Bounds on the lowest ²Σ⁺ and ⁴Π levels of BeHeH⁴⁺ (line, R = 0.6 bohr)

Three electrons move in the continuum around fixed nuclei: Be, H and He lie on a line in that order, with spacing R, where R = 0.6. In atomic units Ĥ = h₁ + h₂ + h₃ + 1/r₁₂ + 1/r₁₃ + 1/r₂₃, with h = −∇²/2 − 4/r_Be − 1/r_H − 2/r_He. Energies omit the nuclear repulsion, 2/0.6 + 4/0.6 + 8/1.2 ≈ 16.667. The point group is C∞v, of whose rotations about the z axis only multiples of 45° are used to sort the states. In each of the sectors ²Σ⁺ (totally symmetric) and ⁴Π (transforming like x), the levels are E₀ ≤ E₁ ≤ …, with each multiplet counted once. Enclose E₀.

Bounds are rounded outwards (lower ones and ρ down, upper ones up). Percentage gaps come from the printed numbers.

The simplest bound unites the centres. With the hydrogen-like g_A = −∇²/2 − 7/r_A, h = (4/7)g_Be + (1/7)g_H + (2/7)g_He, so dropping the repulsion and filling each g's shells gives at least −55.125 for doublets (1s² 2s) and −36.75 for quartets (1s 2s 2p). The states of h below −1.27 are counted by the eigenvalues above 1 of its Birman–Schwinger kernel. Expanding that in 1950 Sturmians, with a bound on the rest, shows that eigenvalue number 30 is at most 0.971, so there are only 29: 9×σ + 6×π + 3×δ + φ. Gaussian orbitals |i⟩ approximate those, and 4×σ + 2×π + δ more allow for correlation. Bounds on their residuals prove h ≥ Σ eᵢ|i⟩⟨i| − 1.27(1 − P), where P projects on all 39. These are the main ones used below, with their radius about the centre of charge, their mean inverse distance from each kind of centre (which shows where they sit) and their e:

orbital | √⟨r²⟩ | ⟨1/r_Be⟩ | ⟨1/r_H⟩ | ⟨1/r_He⟩ | e
1σ | 0.563 | 3.92 | 1.82 | 0.91 | −11.439
2σ | 0.833 | 1.30 | 1.89 | 2.21 | −6.866
1π | 1.07 | 1.19 | 1.15 | 0.87 | −4.516
3σ | 1.42 | 1.13 | 1.01 | 0.71 | −3.898
4σ | 1.3 | 1.13 | 1.08 | 1.25 | −3.459
5σ | 1.9 | 0.67 | 0.75 | 0.79 | −2.784
2π | 1.6 | 0.77 | 0.78 | 0.81 | −2.779
1δ | 1.8 | 0.65 | 0.66 | 0.59 | −2.427
3π | 2.3 | 0.60 | 0.59 | 0.50 | −2.225
4π | 2.6 | 0.46 | 0.46 | 0.47 | −1.581
1φ | 2.9 | 0.40 | 0.41 | 0.39 | −1.463

Without repulsion a configuration has its bare energy, the sum of its e. Bazley's projection restores part of the repulsion: by Cauchy–Schwarz, 1/r₁₂ is at least the operator that is (Q r₁₂ Q)⁻¹ on a set Q of orbital pairs and 0 elsewhere. One use of it is to split Ĥ into pairs, as half the sum of hᵢ + hⱼ + 2/rᵢⱼ. Each term is then above −16.395 (³Σ⁺) as a triplet and −18.822 (¹Σ⁺) as a singlet. That gives (3/4)(−16.395 − 18.822) ≥ −26.413 for doublets, which have on average 3/2 pairs of each kind, and (3/2)(−16.395) ≥ −24.593 for quartets, whose three pairs are all triplets. With the three projected repulsions kept together, a state with an electron outside P is only known to lie above the other two electrons' bound plus that electron's −1.27. That is a ceiling on the bounds, at −20.751 − 1.27 = −22.021 for doublets and −17.327 − 1.27 = −18.597 for quartets. With all pairs in Q, the sectors with the lowest bounds are:

sector | lowest configuration | bare | configurations | E₀ ≥
²Σ⁺ | (1σ)² 2σ | −11.439 − 11.439 − 6.866 = −29.744 | 2105 | −25.584
²Π | (1σ)² 1π | −11.439 − 11.439 − 4.516 = −27.394 | 3176 | −23.343
²Δ | (1σ)² 1δ | −11.439 − 11.439 − 2.427 = −25.305 | 2461 | −22.051
²Φ | (1σ)² 1φ | −11.439 − 11.439 − 1.463 = −24.341 | 1762 | ceiling
⁴Π | 1σ 2σ 1π | −11.439 − 6.866 − 4.516 = −22.821 | 1492 | −20.071
⁴Σ⁺ | 1σ 2σ 3σ | −11.439 − 6.866 − 3.898 = −22.203 | 872 | −19.750
⁴Δ | 1σ 2σ 1δ | −11.439 − 6.866 − 2.427 = −20.732 | 1132 | −18.650
⁴Σ⁻ | 1σ (1π)² | −11.439 − 4.516 − 4.516 = −20.471 | 755 | ceiling
⁴Φ | 1σ 2σ 1φ | −11.439 − 6.866 − 1.463 = −19.768 | 806 | ceiling

The next bare energies in ²Σ⁺ are (1σ)² 3σ at −26.776, (1σ)² 4σ at −26.337 and (1σ)² 5σ at −25.662. The next bare energies in ⁴Π are 1σ 2σ 2π at −21.084, 1σ 2σ 3π at −20.530 and 1σ 2σ 4π at −19.886. With Q limited to pairs of the lowest orbitals (29 s in all), the ceiling and the first two levels' bounds are:

orbitals | ²Σ⁺ ceiling | E₀ ≥ | E₁ ≥ | ⁴Π ceiling | E₀ ≥ | E₁ ≥
2 | −22.299 | −26.039 | −24.928 | −18.690 | −21.937 | −20.200
4 | −22.291 | −26.030 | −24.920 | −18.690 | −20.296 | −20.200
5 | −22.265 | −25.981 | −24.455 | −18.670 | −20.271 | −20.180
7 | −22.236 | −25.899 | −23.282 | −18.645 | −20.242 | −20.155
13 | −22.231 | −25.890 | −23.272 | −18.644 | −20.191 | −18.956
18 | −22.217 | −25.865 | −23.239 | −18.637 | −20.182 | −18.911
29 | −22.213 | −25.856 | −23.232 | −18.635 | −20.167 | −18.891
33 | −22.152 | −25.770 | −23.137 | −18.618 | −20.134 | −18.859
39 | −22.021 | −25.584 | −22.987 | −18.597 | −20.071 | −18.833

For a normalized ψ of K symmetrized correlated Gaussians, λ = ⟨Ĥ⟩ is an upper bound and r = (Ĥ − λ)ψ is the residual. If λ < ρ ≤ E₁, then (Ĥ − E₀)(Ĥ − ρ) ≥ 0, which gives Temple's E₀ ≥ λ − ‖r‖²/(ρ − λ). Even with half its kinetic energy, h is certified to stay above −21. So with T the electrons' kinetic energy and any s > 0, Ĥ + c ≥ (T + s)/2 for c = 63 + s/2. Dividing the product by Ĥ + c discounts the residual's short wavelengths, and gives the weighted bound E₀ ≥ λ − μ(ρ + c)/(ρ − λ) for a certified μ ≥ 2⟨r|(T + s)⁻¹|r⟩. Both norms are rounded up far enough to cover the rounding of λ.

²Σ⁺ has ρ = −22.987, s = 20 and c = 73:

K | λ | ‖r‖² | μ | Temple's bound | weighted bound | seconds
4 | −25.007 | 91.8 | 0.408 | −70.5 | −35.109 | 0.2
8 | −25.187 | 73.7 | 0.248 | −58.7 | −30.825 | 0.5
16 | −25.288 | 52.3 | 0.106 | −48.1 | −27.592 | 1.2
32 | −25.335 | 32.1 | 0.0360 | −39.1 | −26.102 | 3.4
64 | −25.350 | 14.3 | 0.0109 | −31.41 | −25.581 | 12
128 | −25.3542 | 9.25 | 0.00232 | −29.27 | −25.4033 | 44
256 | −25.35513 | 4.38 | 0.000457 | −27.21 | −25.36479 | 170

In the last row ρ − λ = 2.36813, so the weighted bound subtracts 0.000457·50.013/2.36813 ≤ 0.00966.

⁴Π has ρ = −18.833, s = 20 and c = 73 (its Gaussians also reach ⁴Φ, which Bazley's bound puts above −18.597):

K | λ | ‖r‖² | μ | Temple's bound | weighted bound | seconds
2 | −19.332 | 85.4 | 0.737 | −190.5 | −99.335 | 0.3
4 | −19.643 | 60.2 | 0.316 | −94.0 | −40.775 | 0.5
8 | −19.872 | 52.0 | 0.199 | −70.0 | −30.247 | 1.3
16 | −19.968 | 36.9 | 0.0842 | −52.5 | −23.987 | 3.1
32 | −20.012 | 21.1 | 0.0292 | −38.0 | −21.354 | 7.4
64 | −20.025 | 11.9 | 0.00975 | −30.01 | −20.469 | 20
128 | −20.0291 | 5.38 | 0.00217 | −24.53 | −20.1274 | 74

In the last row ρ − λ = 1.1961, so the weighted bound subtracts 0.00217·54.167/1.1961 ≤ 0.0983.

Here are the lower bounds together. In brackets is each one's gap to the best upper bound, relative to the ionization energy (the ion's ground energy, from a separate trial function, less this level's upper bound: −20.572 + 25.355 = 4.783 for ²Σ⁺) and the mean electron repulsion (2.622 for ⁴Π).

method | ²Σ⁺ | ⁴Π
united centres | −55.125 (622%) | −36.75 (638%)
bare | −29.744 (92%) | −22.821 (106%)
pairs | −26.413 (22%) | −24.593 (174%)
Bazley, 39 orbitals | −25.584 (4.8%) | −20.071 (1.6%)
Temple | −27.21 (39%) | −24.53 (172%)
weighted | −25.36479 (0.20%) | −20.1274 (3.7%)
E₀ ∈ | [−25.36479, −25.35513] | [−20.071, −20.0291]

⁴Π − ²Σ⁺ is in [5.28413, 5.33569], and the first row whose bound on ⁴Π proves that order is "bare". Adding at least 16.666 for the centres puts ²Σ⁺ above −8.699, at least 6.898 above separated ground-state Be²⁺ + He⁺ + H⁺ (at most −(4 − 5/16)² − 2 ≤ −15.597, by a screened 1s² trial function). Adding at least 16.666 for the centres puts ⁴Π above −3.405, at least 7.095 above separated ground-state Be³⁺ + He⁺ + H (−8 − 2 − 1/2 = −10.5). The lowest doublet is ²Σ⁺, as the same methods give ²Π ≥ −23.343, ²Δ ≥ −22.051 and at least −22.021 in every other sector. The lowest quartet is ⁴Π, as the same methods give ⁴Σ⁺ ≥ −19.750, ⁴Δ ≥ −18.650 and at least −18.597 in every other sector. The last trial functions have these means, which are not bounds (Σ runs over the electrons or their pairs, and equivalent centres are averaged):

state | kinetic energy | r₁₂ | Σ1/rᵢⱼ | Σ1/r_Be | Σ1/r_H | Σ1/r_He
²Σ⁺ | 17.625 | 1.02 | 4.118 | 8.409 | 5.231 | 4.115
⁴Π | 14.113 | 1.34 | 2.622 | 6.087 | 4.526 | 3.944